The 3dπ level of OB¹²⁺ at R = 2.5 bohr

An electron in ℝ³ has H = −½Δ − 8/r_A − 5/r_B in atomic units, with A and B fixed 2.5 apart. In ξ = (r_A+r_B)/2.5 and η = (r_B−r_A)/2.5, 3dπ has axial angular momentum m = 1, no node in ξ and one node in η. We enclose the 3dπ eigenvalue E.

Bounds are rounded outwards (lower ones down, upper ones up). Gaps and percentages come from the printed numbers, unless stated otherwise.

At R = 0 the level is the 3d state of charge 13, at −169/18. 2pπ and 3dπ never cross, so at large R they end at −8 (n = 2 on A) and −32/9 (n = 3 on A), 3dπ with parabolic numbers n₁ = 0, n₂ = 1.

With E = −(8/25)p², 2r_Ar_B(H−E) splits into
X = −∂(ξ²−1)∂ + 1/(ξ²−1) + p²(ξ²−1) − 32.5ξ on ξ > 1 and Y = −∂(1−η²)∂ + 1/(1−η²) + p²(1−η²) − 7.5η on |η| < 1.
Let α be X's lowest eigenvalue, and β Y's second. Both grow with p, and they cancel at the p of 3dπ. So any p and λ with α ≥ λ ≥ −β prove E ≥ −(8/25)p², and the reverse inequalities prove the reverse.

For a lower bound take p = 4.51 and λ = −20.2, and put ν = 32.5/2p = 1625/451 and x = 9.02(ξ−1). Expand in Laguerre functions, f = √x e^(−x/2) Σ cₖLₖ⁽¹⁾(x), whose squared norms go as the binomials C(k+1,1). X is the diagonal 18.04(k+1) − ν(ν−1) − 32.5, plus D†D with D = x d/dx + x/2 − 1174/451, minus 4.51/(x+18.04). D†D is a sum of squares that link neighbouring k. The last term is −1/4 plus more squares, since f²x/(x+18.04) is the minimum of (f−d)² + xd²/18.04 over a second series d with coefficients dₖ. Dropping the squares that reach k ≥ 2 can only lower X + 20.2. It leaves a diagonal tail ≥ 32.1 and this form, exact in the proof and rounded here:
−3.889c₀² + 28.30c₁² + (2.103c₀ + 2c₁)² + 0.25(c₀ − d₀)² + 0.5(c₁ − d₁)² + 0.02772(d₀ − d₁)².
Gaussian elimination, here and below on the exact form, gives the pivots 0.278 (d₀), 0.559 (c₀), 0.524 (d₁), 0.951 (c₁). Each negative one counts an eigenvalue under λ, and with no negative pivot, α ≥ −20.2.

On series Σ (2l+1)uₗPₗ⁽¹⁾(η) of associated Legendre functions, Y − 20.2 has the form Σ C(l+1,2)[(2l+1)(l²+l−27.7)uₗ² + 7.5(l+2)(uₗ−uₗ₊₁)² + 20.3401(l+2)(l+3)(uₗ−uₗ₊₂)²/(2l+3)]. Dropping the squares that reach l ≥ 8 leaves a tail ≥ 44.3 and this symmetric 7×7 band matrix:
l | diagonal | to l+1 | to l+2 | pivot
1 | −5.784 | −22.5 | −48.82 | −5.78
2 | −38.66 | −90 | −174.3 | 48.9
3 | 111.2 | −225 | −406.8 | 319
4 | 933.0 | −450 | −776.6 | 257
5 | 3338 | −787.5 | −1314 | 2509
6 | 6728 | −1260 | – | 3307
7 | 14460 | – | – | 12413
With one negative pivot, β ≥ 20.2 and E ≥ −(8/25)(4.51)² ≥ −6.509.

For an upper bound keep every square, but set the coefficients with k ≥ 2 or l ≥ 8 to zero, which can only raise α and β. At p = 4.48, λ = −20.3 and ν = 1625/448, X + 20.3 gives
−4.060c₀² + 27.72c₁² + (2.127c₀ + 2c₁)² + 2(1.127c₁)² + 0.25(c₀ − d₀)² + 0.5(c₁ − d₁)² + 0.02790(d₀ − d₁)² + 0.08371d₁²,
which is about −0.80 at (d₀, c₀, d₁, c₁) = (6, 7, 0, −1), so α < −20.3. Y − 20.3 gives Σ C(l+1,2)[(2l+1)(l²+l−27.8)uₗ² + 7.5(l+2)(uₗ−uₗ₊₁)² + 20.0704(l+2)(l+3)(uₗ−uₗ₊₂)²/(2l+3)]:
l | diagonal | to l+1 | to l+2 | pivot
1 | −6.731 | −22.5 | −48.17 | −6.73
2 | −42.47 | −90 | −172.0 | 32.7
3 | 101.0 | −225 | −401.4 | 292
4 | 911.4 | −450 | −766.3 | −67.7
5 | 3299 | −787.5 | −1297 | 3641
6 | 8714 | −1260 | – | 16290
7 | 19266 | – | – | 18786
With 2 negative pivots, β < 20.3 and E < −6.422.

Keeping N Laguerre and L Legendre terms, and tuning p, gives these bounds on E. The spreads are the distances between the two bounds on α, and on β, at the true p.
N | L | α spread | β spread | lower | upper | gap/(−E) | time
0 | 0 | – | – | −25.6 | none | – | 6 ms
2 | 3 | 0.04 | 11 | −12.8 | −6.2 | 102% | 7 ms
2 | 5 | 0.04 | 1 | −6.85 | −6.44 | 6.3% | 8 ms
2 | 7 | 0.04 | 0.03 | −6.479 | −6.462 | 0.26% | 8 ms
3 | 9 | 2×10⁻⁶ | 0.0002 | −6.464193 | −6.464146 | 0.00073% | 7 ms
3 | 11 | 2×10⁻⁶ | 5×10⁻⁷ | −6.46414935 | −6.46414870 | 1.0×10⁻⁵% | 8 ms
The first row, with no squares, solves 4p + 16.25/p − 264.0625/p² = 34.25. With long cuts but one whole group of squares omitted, the bound is −16.8 without p²(1−η²) (160% too low), −10.6 without 7.5(1−η) (64% too low), −7.31 without D†D (13% too low) and −6.4715 without the differences of the dₖ (0.11% too low).

Uncertified, the eigenfunctions of X and Y for 3dπ have ⟨ξ⟩ = 1.283, ⟨ξ²⟩ = 1.686, ⟨η⟩ = −0.410 and ⟨η²⟩ = 0.388. So ⟨1/r_A⟩ = (4/5)(1.283 − 0.410)/(1.686 − 0.388) = 0.538, ⟨1/r_B⟩ = (4/5)(1.283 + 0.410)/(1.686 − 0.388) = 1.04. Their unrounded values give ⟨−½Δ⟩ = 3.07 and, by the virial theorem, dE/dR = 1.4.

Stretching OB¹²⁺ in 3dπ, cuts that reach a gap of 0.01% before rounding give:
R | p | N | L | E
1.2 | 2.5 | 3 | 7 | [−8.8784, −8.8782]
2.5 | 4.5 | 3 | 8 | [−6.4645, −6.4641]
4 | 6.4 | 3 | 10 | [−5.1372, −5.1370]
6 | 9.0 | 3 | 13 | [−4.4671, −4.4668]
10 | 14 | 3 | 17 | [−4.0834, −4.0832]
20 | 28 | 2 | 24 | [−3.8128, −3.8124]